Casimir bounds for Ni₄Mn₄ as a triple cubane

Sites 1, 2, 7, 8 are Ni²⁺ (s = 1); sites 3, 4, 5, 6 are Mn²⁺ (s = 5/2). H = Σ J Sᵢ·Sⱼ over 16 bonds (model values, cm⁻¹):
J = 8 on 1–3, 1–4, 2–3, 2–4, 5–7, 5–8, 6–7, 6–8
J = 6 on 3–4, 3–5, 3–6, 4–5, 4–6, 5–6
J = 4 on 1–2, 7–8
Bound E₀, the lowest of its 104,976 energies, by splitting H into solvable pieces.

Bounds, including those in the coupled state's steps, are rounded outwards (lower ones down, upper ones up). Gaps, the slack and its shares come from the printed numbers.

If H is a sum of pieces, E₀ is at least the sum of their lowest eigenvalues. S(A) sums the spins on the sites A, so S(A)² = Σ s(s+1) + 2Σ Sᵢ·Sⱼ. Two such spins of sizes a and b, coupled to c (written a ⊗ b → c), have S(A)·S(B) = [c(c+1) − a(a+1) − b(b+1)]/2. Images are under the 32 symmetries generated by (7 8), (5 6), (3 4), (1 2) and (1 7)(2 8)(3 5)(4 6).

Minimizing each bond, E₀ ≥ −2×4×1×(1 + 1) − 8×8×1×(5/2 + 1) − 6×6×(5/2)×(5/2 + 1) = −555. That would need S₃·S(1,2,4,5,6) = −2×3.5 − 3×8.75 = −33.25, below its minimum −26.25.

A star is a site with some of its neighbours. A linear program shares the couplings among stars:
  3 S₃·S(1,2,4,5,6) ≥ −3×(5/2)×(19/2 + 1) = −78.75; likewise S₄·S(1,2,3,5,6), S₅·S(3,4,6,7,8) and S₆·S(3,4,5,7,8)
  2 S₁·S(2,3,4) ≥ −2×1×(6 + 1) = −14; likewise S₂·S(1,3,4), S₇·S(5,6,8) and S₈·S(5,6,7)
  3 S₁·S(3,4) ≥ −3×1×(5 + 1) = −18; likewise S₂·S(3,4), S₇·S(5,6) and S₈·S(5,6)
Pairs in several pieces get their full J: 2×2 = 4 on 1–2; 2×3 + 2 = 8 on 1–3; 2×3 = 6 on 3–4, 3–5 (and pairs equivalent by symmetry). So E₀ ≥ −4×78.75 − 4×14 − 4×18 = −443. No weights do better: ⟨Sᵢ·Sⱼ⟩ = −1 on 1–2, 7–8; −3 on 1–3, 1–4, 2–3, 2–4, 5–7, 5–8, 6–7, 6–8; −6.25 on 3–4, 5–6; −7 on 3–5, 3–6, 4–5, 4–6 obeys all such inequalities at this energy. But it makes S(3,4,5,6)² = 35 + 2×(−2×6.25 − 4×7) = −46, below its minimum 0.

Adding triangles and tetrahedra:
  3 S(3,4,5,6)² ≥ 0
  6 S₁·S(3,4) ≥ −6×1×(5 + 1) = −36; likewise S₂·S(3,4), S₇·S(5,6) and S₈·S(5,6)
  S(1,2,3)² ≥ (1/2)×(3/2) = 0.75; likewise S(1,2,4)², S(5,7,8)² and S(6,7,8)²
Pairs in several pieces get their full J: 2×2 = 4 on 1–2; 6 + 2 = 8 on 1–3 (and pairs equivalent by symmetry). Subtract the squares' s(s+1) terms, 16×8.75 + 8×2 = 156. So E₀ ≥ −4×36 + 4×0.75 − 156 = −297. Bicliques such as S(3,4)·S(1,2,5,6) gain nothing.

S(A)², S(B)² and S(A)·S(B) commute, so mixed pieces are solvable too, bonded or not:
  3 S(3,4)·S(1,2,5,6) + 2 S(3,4)² is least at 5 ⊗ 7 → 2: 3×(−40) + 2×30 = −60 [2 images]
  5 S(1,2)·S(3,4) + 2 S(1,2)² + S(3,4)² is least at 2 ⊗ 5 → 3: 5×(−12) + 2×6 + 30 = −18 [2 images]
Pairs in several pieces get their full J: 5 + 3 = 8 on 1–3; 4 + 2 = 6 on 3–4; 2×3 = 6 on 3–5 (and pairs equivalent by symmetry). Subtract the squares' s(s+1) terms, 12×8.75 + 8×2 = 121. So E₀ ≥ −2×60 − 2×18 − 121 = −277.

Any state's mean energy bounds E₀ from above. A collinear state with 3, 4, 7, 8 down frustrates 1–2, 3–4, 5–6, 7–8 and gives −4×37.5 − 8×20 + 2×4 + 2×37.5 = −227. In a coupled state Sᵢ acts as gᵢS(A) (projection theorem), with g = 1 at first. Joining A to B adds the energy K times the product S(A)·S(B), where K = Σ J gᵢgⱼ over the bonds between them:
  Align S(2,5,6) to 6: g = 1/6 for s = 1 and 5/12 for s = 5/2, inner bonds 6×6.25 = 37.5.
  Align S(3,4,8) to 6: g = 1/6 for s = 1 and 5/12 for s = 5/2, inner bonds 6×6.25 = 37.5.
  S(2,5,6) with S₇, 6 ⊗ 1 → 5: product (30 − 42 − 2)/2 = −7, K = 2×8×(5/12) = 20/3, energy −140/3; g scales by (42 − 7)/30 = 7/6 and −1/6.
  S₁ with S(2,5,6,7), 1 ⊗ 5 → 6: product (42 − 2 − 30)/2 = 5, K = 4×(7/36) = 7/9, energy 35/9; g scales by (2 + 5)/42 = 1/6 and 5/6.
  S(1,2,5,6,7) with S(3,4,8), 6 ⊗ 6 → 0: product (0 − 42 − 42)/2 = −42, K = 2×8×(1/6)×(5/12) + 2×8×(35/216)×(5/12) + 4×6×(175/432)×(5/12) + 2×8×(1/6)×(175/432) + 4×(−5/36)×(1/6) = 4685/648, energy < −303.657.
So E₀ ≤ 2×37.5 − 140/3 + 35/9 − 303.657 < −271.43, with S = 0.

method | certified E₀ | relative gap to −274.084
16 bonds | ≥ −555.00 | 102%
+ 120 stars | ≥ −443.00 | 62%
+ 15 triangles and tetrahedra | ≥ −297.00 | 8.4%
+ 27 bicliques | ≥ −297.00 | 8.4%
4 pieces as above | ≥ −277.00 | 1.1%
SDP, ⟨O†O⟩ ≥ 0 for O linear in the spins (6 moments, <0.1 s) | ≥ −356.74 | 30%
SDP, O quadratic (53 moments, <0.1 s) | ≥ −274.105 | 0.0077%
collinear | ≤ −227.00 | 17%
coupled | ≤ −271.43 | 0.97%
matrix-product state (5 multiplets kept, S = 0, 0.8 s) | ≤ −274.084 | 0

Uncertified ⟨Sᵢ·Sⱼ⟩, averaged over images, in the matrix-product state (coupled state in brackets): 1.00 (0.97) on 1–2, −2.96 (−2.88) on 1–3, 6.25 (6.25) on 3–4, −6.98 (−7.09) on 3–5. The last split's slack, −274.084 + 277 = 2.916, divides among its pieces by how far their means in that state (from unrounded correlations) exceed their minima:
piece | mean | minimum | share with images
5 S(1,2)·S(3,4) + 2 S(1,2)² + S(3,4)² | −17.25 | −18 | 51%
3 S(3,4)·S(1,2,5,6) + 2 S(3,4)² | −59.29 | −60 | 49%